Gap of an XYZ ferromagnet at its factorizing field on the centred square lattice

Spins ½ sit on the centred square lattice (each corner site has 4 axial bonds and 4 diagonal bonds; each centre site has 4 diagonal bonds). H sums a term h over the bonds: P + (2/3)Q, where P projects on 3|↑↑⟩ − 4|↓↓⟩ and Q on the singlet. Bound the least nonzero level Δ in the limit of large tori.

All bounds are rounded outwards (lower ones down, upper ones up). The percentage width comes from the printed bounds.

In Pauli matrices, h = 5/12 − (61/150)XX′ + (11/150)YY′ + (1/12)ZZ′ − (7/100)(Z + Z′). The two uniform products of |↑⟩ ± (√3/2)|↓⟩ have zero energy, and overlap by 1/7 per site.

Upper bounds. Call one ground state's spin 0 and the orthogonal spin 1. Then h gives 01 the energy 61/75 and 11 the energy 1/25, with amplitude 11/75 for 01 ↔ 10 and −2√3/25 for 01 ↔ 11. Waves of a few flips become orthogonal to both ground states on large tori. One flip spread evenly over all sites costs 6 × 24/25 = 144/25. The normalized uniform waves of one flip on corner sites, one flip on centre sites, two on axial bonds and two on diagonal bonds have the matrix [[532/75,44/75,−4√6/25,−4√3/25], [44/75,244/75,0,−4√3/25], [−4√6/25,0,857/75,22√2/75], [−4√3/25,−4√3/25,22√2/75,127/15]], whose lowest level gives Δ ≤ 3.1548. The best one-flip Bloch wave found gives Δ ≤ 3.166. Bloch waves of all configurations within 1, 2 moves of one flip (8, 50 per cell, 0.05 s) give 3.1548, 3.1546, and 99.8% of the best one's weight is on single flips. Allowing up to 4 moves gains nothing in the first 5 digits.

Lower bounds come from H² ≥ γH. In H², products of disjoint bonds are ≥ 0, and adjacent ones obey {h,h′} ≥ −c(h + h′), with c set by the worse parity sector of three spins:
on ↓↑↑, ↑↓↑, ↑↑↓, ↓↓↓: h + h′ = [[52,−25,0,−36], [−25,50,−25,0], [0,−25,52,−36], [−36,0,−36,96]]/75, {h,h′} = [[1350,−1300,1921,−2628], [−1300,1250,−1300,1800], [1921,−1300,1350,−2628], [−2628,1800,−2628,4608]]/5625, c = 0.1464 ≤ 0.147
Also (2/3)h ≤ h² ≤ h. So the weakest bonds, the axial ones, are left with γ = 2/3 − 14 × 0.147 ≈ −1.4, which proves nothing.

Knabe's argument squares the star of bonds at each site, which counts each adjacent pair once and each h² twice. The star of 8 at corner sites has gap ≥ 0.78 and the star of 4 at centre sites has gap ≥ 0.766 (a root of 5625x⁴ − 45300x³ + 125113x² − 137602x + 50424). Then the weakest bonds, the diagonal ones, are left with γ = 0.78 + 0.766 − 1, and Δ ≥ 0.546.
The triangles of bonds have gap 34/25. Square each instead, correct the count of h², and pay c for the adjacent pairs left over. Then the weakest bonds, the axial ones, are left with γ = 2 × 1.36 − 1 − 10 × 0.147, and Δ ≥ 1/4.

A semidefinite program instead splits H² − γH, sharing out its nearby products and each P and Q among clusters so that every cluster's operator is ≥ 0:
clusters added | shapes so far | unknown weights | Δ ≥ | seconds
three connected sites | 7 | 18 | 1.02 | 0.05
a site with its neighbours and all their mutual bonds | 9 | 54 | 3.1499 | 5
loops of 3 and 4 sites | 10 | 58 | 3.1499 | 5
all connected sets of 4 | 31 | 245 | 3.1499 | 6
all connected sets of 5 | 123 | 1630 | 3.1532 | 16
two loops with a common bond, up to 7 sites | 124 | 1644 | 3.1532 | 15
Without the products of disjoint bonds, the last row would give 2.21.

So 3.1532 ≤ Δ ≤ 3.1546, a width of 0.044% of the upper bound.